Is there a gap in a chain of 3 species with biased exchange?

Each site of an infinite chain has the states |0⟩, |1⟩, |2⟩, and H = Σhᵢ, where hᵢ acts on 2 consecutive sites as P₁ + P₂ + 3P₃, with orthogonal projectors on
P₁: |01⟩ − 4|10⟩
P₂: |02⟩ − 3|20⟩
P₃: |12⟩ − 2|21⟩
Bound Δ, the infimum of the positive spectrum over all finite defects and domain walls between zero-energy states.

All bounds are rounded outwards (lower ones down, upper ones up). The percentage after “at least” comes from the printed bounds, and is rounded down.

The moves conserve the counts N(1) and N(2). Up to period 3, the repeating patterns on which no term acts are 0, 1 and 2.

Upper bounds. H maps a finite defect in such patterns only to other shapes and positions of it, and any positive level among these is at least Δ (z is the Bloch phase per step, tried at ±1). A search of hundreds of defects for low levels gave these examples:
- …111 2 111… only hops, in steps of 1. On it 5H = 15 − 6z − 6z⁻¹. At z = 1 this is 3/5.
- …000 1 000… only hops, in steps of 1. On it 17H = 17 − 4z − 4z⁻¹. At z = 1 this is 9/17.
- …000 2 000… only hops, in steps of 1. On it 10H = 10 − 3z − 3z⁻¹. At z = 1 this is 2/5.

On 3 sites, h₁+h₂ splits the strings on which it acts into connected classes:
001 010 100 (and 1 more with this spectrum): [[1,−4,0], [−4,17,−4], [0,−4,16]]/17, eigenvalues 0, 13/17, 21/17
002 020 200 (and 1 more with this spectrum): [[1,−3,0], [−3,10,−3], [0,−3,9]]/10, eigenvalues 0, 7/10, 13/10
012 021 102 120 201 210: [[112,−204,−40,0,0,0], [−204,425,0,0,−51,0], [−40,0,177,−51,0,0], [0,0,−51,255,0,−204], [0,−51,0,0,163,−40], [0,0,0,−204,−40,568]]/170, eigenvalues 0, 0.708, 0.914, 1.29, 3.13, …
112 121 211 (and 1 more with this spectrum): [[3,−6,0], [−6,15,−6], [0,−6,12]]/5, eigenvalues 0, 9/5, 21/5

Lower bounds. Let εₘ be the least nonzero level of m consecutive terms with open ends. Terms more than 1 apart commute, so their products are ≥ 0, and ‖h‖ ≤ 3. Squaring the block and adding its translates, as Knabe did, then gives Δ ≥ (mεₘ − 3)/(m − 1), which no length below makes positive. Gosset and Mozgunov's weights j(m + 1 − j) on the terms give (28/27)(ε₆ − 9/28) at m = 6. A semidefinite program also finds a γ for which H² − γH splits into positive m-term pieces and positive distant products, so Δ ≥ γ.
m | largest matrix | εₘ ≥ | in the class of | Gosset–Mozgunov | unknowns in the program | γ | seconds
2 | 6 | 7/10 | 002 | none | 3 | 0.399999 | 0.02
3 | 12 | 0.5757 | 0002 | none | – | not run | <0.01
4 | 30 | 0.5145 | 00002 | none | – | not run | 0.02
5 | 90 | 0.4803 | 000002 | 0.0565 | – | not run | 0.04
6 | 210 | 0.4594 | 0000002 | 0.143 | – | not run | 0.3

A short certificate, checked exactly, is M = {h₁,h₂} + ΣᵢΣ_P aᵢ(P) g(P) Pᵢ ≥ 0, where h = Σg(P) P:
projector | g | a₁, a₂ | g − Σa
P₁ | 1 | 1/3, 4/15 | 2/5
P₂ | 1 | 3/10, 3/10 | 2/5
P₃ | 3 | 3/2, 11/10 | 2/5
The anticommutators have total weight 1 at distance 1, as in H², and farther terms commute and have products ≥ 0. So the translates of M add up to at most H² − (2/5)H, and Δ ≥ 2/5. On each class of connected states on which a term acts, M is
001 010 100 (and 1 more with this spectrum): [[68,−332,240], [−332,1653,−1300], [240,−1300,1360]]/4335, eigenvalues 0, 0.0478, 0.663
002 020 200 (and 1 more with this spectrum): [[3,−12,9], [−12,48,−36], [9,−36,27]]/100, eigenvalues 0 (×2), 39/50
012 021 102 120 201 210: eigenvalues 0, 0.0116, 0.0643, 0.784, 4.12, …
112 121 211 (and 1 more with this spectrum): [[33,−102,72], [−102,321,−234], [72,−234,180]]/50, characteristic polynomial x(2500x² − 26700x + 3969), eigenvalues 0, 0.151, 10.5

The certificate meets the last defect's level, so Δ = 2/5 exactly. The level ε₆ exceeds Δ by at least 14%.